Moment hierarchy for the spin-1/2 Heisenberg model on the breathing kagome lattice, J = (0.8, 1)

Spins 1/2 sit on the infinite breathing kagome lattice. Its 2D cell has three sites (A1 to A3), and A2(1,−1) is A2 shifted by (1,−1) cells. Each cell's six bonds form two symmetry classes:
class 1, J₁ = 0.8: A1–A2, A1–A3, A2–A3 (making triangles)
class 2, J₂ = 1: A1–A2(1,−1), A1–A3(0,−1), A2–A3(−1,0) (making triangles)
H = Σ J Sᵢ·Sⱼ counts each bond once, with ħ = 1. Bound the ground-state energy per site, e.

Bounds and proved ranges are rounded outwards (lower ends down, upper ends up), and a tiny safety margin can shift even round values. Gaps and percentages come from the printed numbers.

Let c₁, c₂ be the means of ⟨S·S⟩ over each class. Then e = 0.8 c₁ + c₂. Adding angular momenta shows 3c₂ ≥ −3/4 on a triangle (A1, A3(0,−1), A2(1,−1)) and 3c₁ ≥ −3/4 on a triangle (A1, A2, A3). Multiplying by 1/3 and 4/15 and summing gives e ≥ −0.4500.

Any state bounds e from above. These repeat a unit along the given cell vectors, perhaps with commuting or disjoint gates on top, so that interval arithmetic can evaluate them on the infinite lattice.
optimized unit | repeated by | e ≤
three unentangled spins | (1,0) (0,1) | −0.225 + 10⁻⁶
three spins with 6 commuting gates exp(−iθSᶻSᶻ), one a bond, in local axes | (1,0) (0,1) | −0.3409
one 12-site cluster | (2,0) (0,2) | −0.3641
one 12-site cluster joined by three 4-site gates | (2,−2) (1,1) | −0.3765

The matrix ⟨P†Q⟩ over any list of operators is positive semidefinite in every state. A ground state averaged over symmetries keeps its energy, so entries can be equated under translations and 6 point operations, and many vanish or coincide by spin symmetries and time reversal. Optimizing over the remaining entries, or moments, is a semidefinite program, whose dual certificate is verified in interval arithmetic. The list is centred on A1, with 1 included, and reach is the sum of an operator's sites' distances from the centre, in bonds. For example, with A1, A2, A3(0,−1) as sites 0 to 2, the matrix's real part, summed over components, includes
P \ Q | S₀ | S₁ | S₂ | iS₀×S₁ | iS₀×S₂
S₀ | 3/4 | c₁ | c₂ | −c₁ | −c₂
S₁ | c₁ | 3/4 | ⟨S₁·S₂⟩ | c₁ | 0
S₂ | c₂ | ⟨S₁·S₂⟩ | 3/4 | 0 | c₂
iS₀×S₁ | −c₁ | c₁ | 0 | 3/8 − (1/2)c₁ | (1/2)⟨S₁·S₂⟩
iS₀×S₂ | −c₂ | 0 | c₂ | (1/2)⟨S₁·S₂⟩ | 3/8 − (1/2)c₂

rung | operators added (how many) | moments | e ≥ | relative gap to −0.3765 | uncertified c₁, c₂ | seconds
1 | Sᵢ to reach 1 (5) | 4 | −0.6751 | 79% | −0.38, −0.38 | <0.1
2 | Sᵢ to reach 5 (67) | 70 | −0.6751 | 79% | −0.38, −0.38 | <0.1
3 | Sᵢ·Sⱼ on bonds to reach 5 (34) | 133 | −0.4501 | 20% | −0.25, −0.25 | <0.1
4 | Sᵢ×Sⱼ on bonds to reach 7 (64) | 379 | −0.4501 | 20% | −0.25, −0.25 | 0.4
5 | rank-2 SᵢSⱼ on bonds to reach 5 (34) | 379 | −0.4501 | 20% | −0.25, −0.25 | 0.4
6 | products of spins two steps apart to reach 3 (60) | 926 | −0.4416 | 17% | −0.25, −0.25 | 2
7 | three-spin products to reach 3 (56) | 1363 | −0.4217 | 12% | −0.23, −0.24 | 3
8 | Sᵢ·Sⱼ on bonds to reach 10 (118); Sᵢ×Sⱼ on bonds to reach 8 (76); rank-2 SᵢSⱼ on bonds to reach 8 (76); products of spins two steps apart to reach 7 (348); three-spin products to reach 7 (240) | 6969 | −0.4168 | 11% | −0.23, −0.24 | 210
Rank 2 is the symmetric traceless part of the tensor product, and pairs two steps apart get all three products. Three-spin products live on connected triples, as Sᵢ(Sⱼ·Sₖ) and Sᵢ·(Sⱼ×Sₖ). The levels of a triangle require 3c₂ ≥ −0.75, but rungs 1 and 2 have −1.14 and −1.14. Rung 3 has −0.75.

Starting from rung 7's −0.4217, each group of operators is either dropped or extended by one shell, and the extensions' gains were used to choose rung 8:
operators | e ≥ if dropped | next reach (how many) | moments | e ≥ if extended
Sᵢ | −0.4246 | 6 (95) | 1610 | −0.4217
Sᵢ·Sⱼ on bonds | −0.4220 | 6 (44) | 1405 | −0.4216
Sᵢ×Sⱼ on bonds | −0.4260 | 8 (76) | 1467 | −0.4217
rank-2 SᵢSⱼ on bonds | −0.4217 | 6 (44) | 1405 | −0.4217
products of spins two steps apart | −0.4259 | 4 (114) | 1726 | −0.4211
three-spin products | −0.4416 | 4 (88) | 1855 | −0.4208
Dropping three-spin products costs most, 0.0199 or 44% of that rung's gap. Of the extensions that were run, that of three-spin products gains most, 0.0009 or 2.0% of that rung's gap. Adding Sᵢ·Sⱼ on bonds gained 0.225 at first, but only 0.0003 of that is lost by dropping them now.

Rung 8 raises the −0.4500 worked out above to −0.4168, with a separate certificate that isn't printed. So −0.4168 ≤ e ≤ −0.3765, which is 0.1515 to 0.1918 below the unentangled state's −0.225. Diagonalizing 18 sites with periods (2,−2) (1,2) gives an uncertified −0.4032. Minimizing and maximizing a mean under rung 7 and e ≤ −0.3765 bounds it too.
symmetry-averaged mean | rung 8, uncertified | best trial state | proved range
c₁ | −0.227 | −0.198 | −0.251 to −0.158
c₂ | −0.235 | −0.218 | −0.251 to −0.176
S·S on A1–A2(1,0) (2 steps) | 0.023 | not run | −0.154 to 0.230
S·S on A1–A1(0,1) (2 steps) | 0.042 | not run | −0.154 to 0.230
S·S on A1–A1(1,0) (3 steps) | −0.038 | not run | ≥ −0.416
S·S on A1–A2(−1,0) (3 steps) | 0.025 | not run | −0.221 to 0.237
S·S on A1–A1(1,1) (4 steps) | 0.001 | not run | not run

At other values of J₁, rung 7 and a state with commuting gates, its repeating unit and angles chosen afresh for each row, give these bounds, beside the rung's uncertified means:
J₁ | e ≥ | e ≤ | relative gap | c₁ | c₂ | S·S on A1–A2(1,0)
0.2 | −0.2898 | −0.2637 | 9.9% | −0.21 | −0.25 | 0.02
0.4 | −0.3321 | −0.2833 | 17% | −0.22 | −0.25 | 0.03
0.6 | −0.3762 | −0.3094 | 22% | −0.22 | −0.24 | 0.03
1 | −0.4681 | −0.3769 | 24% | −0.23 | −0.23 | 0.03
1.2 | −0.5152 | −0.4160 | 24% | −0.24 | −0.23 | 0.03
1.6 | −0.6109 | −0.5009 | 22% | −0.24 | −0.23 | 0.03